Quenched free energy of a disordered helix–coil chain

In this Zimm–Bragg model each unit of an infinite polymer is coil or helix. A step adds a unit, with weight u if coil or v if helix, times x unless it is the first unit of a helix. Steps are independently of type A with (u, v) = (1, 5) or B with (u, v) = (5, 1), with probabilities 3/4 and 1/4, and x = 3 throughout. Bound γ = lim ⟨ln Z⟩/N = −βf per step.

Bounds are rounded outwards (lower ones down, upper ones up), as are the least and greatest ratios below. Gaps come from the printed numbers.

The state is the last unit, coil or helix. From the old state (row) to the new (column), the transfer matrices are A = [3 5; 3 15] and B = [15 1; 15 3].

By Jensen, averaging Z itself bounds γ from above: (3/4)A + (1/4)B = [6 4; 6 12] has the characteristic polynomial λ² − 18λ + 48 and top eigenvalue 9 + √33 ≈ 14.7446, so γ ≤ 2.6909. Multiplying each type's matrix by some c > 0 only adds ⟨ln c⟩ to γ, but can improve this annealed bound (Morita). Annealing shifts the types' frequencies to 0.803 and 0.197, and c = (4, 5) counters that. It gives [111 65; 111 195]/4, with eigenvalue (153 + √8979)/4 ≈ 61.9394, and subtracting (3/4) ln 4 + (1/4) ln 5 leaves γ ≤ 2.6841. Such weights on runs of 2, 3 and 4 steps give 2.680028, 2.6799437 and 2.6799418. From below, ln Z is convex in the entries' logarithms, so each entry may be replaced by its geometric mean: [4.48605 3.34370; 4.48605 10.0311] has eigenvalue 12.0217, and γ ≥ 2.4867.

End the product of matrices with the column e = (1, 3), which doesn't change γ. A step M after the k steps W multiplies Z by a weighted mean of the ratios of WMe's components to We's, whatever came earlier. So the mean logarithms of the least and greatest ratio bound γ.
k = 0: Ae = (18, 48): 16 to 18; Be = (18, 24): 8 to 18. So (3/4) ln 16 + (1/4) ln 8 ≤ γ ≤ ln 18, or 2.599 ≤ γ ≤ 2.891.
k = 1: AAe = (294, 774): 129/8 to 49/3; ABe = (174, 414): 69/8 to 29/3; BAe = (318, 414): 69/4 to 53/3; BBe = (294, 342): 57/4 to 49/3. So (9/16) ln(129/8) + (3/16) ln(69/8) + (3/16) ln(69/4) + (1/16) ln(57/4) ≤ γ ≤ (5/8) ln(49/3) + (3/16) ln(29/3) + (3/16) ln(53/3), or 2.667 ≤ γ ≤ 2.710.
k = 2: AAAe = (4752, 12492): 694/43 to 792/49; AABe = (2592, 6732): 374/43 to 432/49; ABAe = (3024, 7164): 398/23 to 504/29; ABBe = (2592, 6012): 334/23 to 432/29; BAAe = (5184, 6732): 374/23 to 864/53; BABe = (3024, 3852): 214/23 to 504/53; BBAe = (5184, 6012): 334/19 to 864/49; BBBe = (4752, 5436): 302/19 to 792/49. So 2.6781 ≤ γ ≤ 2.6843.
k = 3: AAAAe = (76716, 201636): 16.141 to 16.144; AAABe = (41436, 108756): 8.706 to 8.720; AABAe = (44892, 116532): 17.310 to 1247/72; AABBe = (37836, 97956): 14.550 to 1051/72; ABAAe = (49212, 116532): 16.266 to 1367/84; ABABe = (28332, 66852): 9.331 to 787/84; ABBAe = (45612, 105732): 17.586 to 1267/72; ABBBe = (41436, 95796): 15.934 to 1151/72; BAAAe = (83772, 108756): 16.155 to 16.160; BAABe = (45612, 59076): 8.775 to 8.799; BABAe = (52524, 66852): 17.355 to 1459/84; BABBe = (44892, 56916): 14.775 to 1247/84; BBAAe = (84492, 97956): 16.293 to 16.299; BBABe = (49212, 56916): 9.467 to 9.494; BBBAe = (83772, 95796): 17.622 to 17.629; BBBBe = (76716, 87588): 16.112 to 16.144. The unrounded ratios give 2.67968 ≤ γ ≤ 2.68059.

Gaps are relative to the plain annealed bound's excess over the last row's midpoint, 0.0110.
k | sequences | γ ≥ | γ ≤ | gap | time
3 | 16 | 2.67968 | 2.68059 | 8.3% | <0.01 s
4 | 32 | 2.67990 | 2.68004 | 1.3% | <0.01 s
5 | 64 | 2.679936 | 2.679956 | 0.18% | <0.01 s
6 | 128 | 2.6799409 | 2.6799438 | 0.026% | <0.01 s
7 | 256 | 2.67994160 | 2.67994203 | 0.0039% | <0.01 s

The periodic chain AABA = [6012 12960; 15552 33660] grows at 2.6470 per step, below γ. Long pure stretches, with eigenvalues 9 + √51 and 9 + √51, give 2.7814, above γ.